Bottom of the lowest band, from local energies, in a body-centred tetragonal lattice with space group I4mm

A particle in the infinite continuum has H = −∇² + V, where

V = −0.5 C₁ − 0.3 C₂
C₁ = cos x cos z + cos y cos z
C₂ = sin 2z

The coordinates are the phases bᵢ·r of the conventional cell's reciprocal basis, so ∇² = ∂x² + ∂y² + 0.75∂z², with energies in units of ħ²b₁²/2m. Reciprocal vectors G = (h, j, l) have integer entries with h + j + l even, and |G|² = h² + j² + 0.75l². Bound the least energy E₀, which is measured from V's mean.

Bounds and percentage ranges are rounded outwards (lower limits down, upper ones up). Percentages come from the printed numbers.

Term by term V ≥ −(0.5×2 + 0.3×1) = −1.3, and subdividing the cell proves V ≥ v = −1.14. To improve on E₀ ≥ −1.14, write H = (∇ + ∇S)†·(∇ + ∇S) + ε, with S real and periodic. Here ε = V + ∇²S − |∇S|² is the local energy of exp(−S). The first term is nonnegative and annihilates exp(−S), so min ε ≤ E₀ ≤ max ε (Barta).

Build S from C₁ and C₂. Each symmetrized wave C below has −∇²C = tC, so its coefficient in ∇Cᵢ·∇Cⱼ is that in CᵢCⱼ times (tᵢ + tⱼ − t)/2.

wave | t | size at most
C₁ | 1.75 | 2
C₂ | 3 | 1
C₃ = cos x sin z + cos y sin z | 1.75 | 2
C₄ = cos x cos y | 2 | 1
C₅ = cos 2z | 3 | 1
C₆ = cos 2x + cos 2y | 4 | 2
C₇ = cos x cos y cos 2z | 5 | 1
C₈ = cos 2x cos 2z + cos 2y cos 2z | 7 | 2
C₉ = cos x sin 3z + cos y sin 3z | 7.75 | 2
C₁₀ = cos 4z | 12 | 1

C₁² = 1/2 + C₄ + (1/2) C₅ + (1/4) C₆ + C₇ + (1/4) C₈, so |∇C₁|² = 7/8 + (3/4) C₄ + (1/8) C₅ − (1/16) C₆ − (3/4) C₇ − (7/16) C₈
C₁C₂ = (1/2) C₃ + (1/2) C₉, so ∇C₁·∇C₂ = (3/4) C₃ − (3/4) C₉
C₂² = 1/2 − (1/2) C₁₀, so |∇C₂|² = 3/2 + (3/2) C₁₀

For S = s₁C₁ + s₂C₂, ε has mean −0.875 s₁² − 1.5 s₂², and its terms include C₁ times −0.5 − 1.75 s₁ and C₂ times −0.3 − 3 s₂.

The coefficients −2/7 and −0.1 would make ∇²S cancel V. Tuned for a term-by-term estimate, S = −0.28 C₁ − 0.1 C₂ gives
ε = −0.0836 − 0.01 C₁ − 0.042 C₃ − 0.0588 C₄ − 0.0098 C₅ + 0.0049 C₆ + 0.0588 C₇ + 0.0343 C₈ + 0.042 C₉ − 0.015 C₁₀.
The waves add up to at most 0.40880 in size, so E₀ ≥ −0.4924.

Tuned for the true minimum, S = −0.21 C₁ − 0.095 C₂ gives
ε = −0.052125 − 0.1325 C₁ − 0.015 C₂ − 0.029925 C₃ − 0.033075 C₄ − 0.0055125 C₅ + 0.00275625 C₆ + 0.033075 C₇ + 0.01929375 C₈ + 0.029925 C₉ − 0.0135375 C₁₀.
At (0, 0, 0), ε ≈ −0.2921, and subdivision proves −0.3204 ≤ ε ≤ 0.262 everywhere.

Since min ε is concave in S, it can be maximized numerically, and then proved by subdivision. The listed waves join S in order of their terms' sizes in the last ε above. The shortfall is measured from the upper end of −0.08824 ≤ E₀ ≤ −0.08823, which Ritz's method and a Schur complement give in 749 fully symmetric functions (the ground state is positive, so it has that symmetry).

waves in S | rounded coefficients of C₁, C₂ | E₀ ≥ | relative shortfall | time
C₁ and C₂ | −0.21, −0.095 | −0.3190 | 262% | 59 ms
+ C₃, C₉ | −0.24, −0.071 | −0.2129 | 141% | 75 ms
+ C₄, C₇, C₈ | −0.29, −0.093 | −0.1215 | 38% | 0.6 s
+ C₅, C₆, C₁₀ | −0.28, −0.096 | −0.1124 | 27% | 2.2 s
+ 10 more from the previous row's ε | −0.28, −0.10 | −0.0993 | 13% | 0.9 s
+ 20 more from the previous row's ε | −0.28, −0.100 | −0.0945 | 7.1% | 1.4 s

Second-order perturbation theory gives −0.5²×(1/2)/1.75 − 0.3²×(1/2)/3 ≈ −0.08643, which is provably too high, by 2.0% to 2.1% of |E₀|.

Scale V by λ, and compare the first row's bound and relative shortfall with those of the Schur complement on the 6 functions of least t, which lowers λV among the rest to a floor proved afresh for each λ. Barta's bounds use the unrounded coefficients.

λ | E₀ at most | floor of λV | rounded coefficients in S | Barta | Schur
0.25 | −0.00540949 | −0.285 | −0.066, −0.026 | −0.02632 (387%) | −0.00540977 (0.0052%)
1 | −0.08823 | −1.14 | −0.21, −0.095 | −0.3190 (262%) | −0.08856 (0.37%)
4 | −1.43 | −4.55 | −0.50, −0.26 | −2.45 (71%) | −1.76 (23%)
16 | −11.4 | −18.2 | −1.1, −0.61 | −13.5 (18%) | −16.6 (46%)

Barta's bound is the higher only at λ = 16.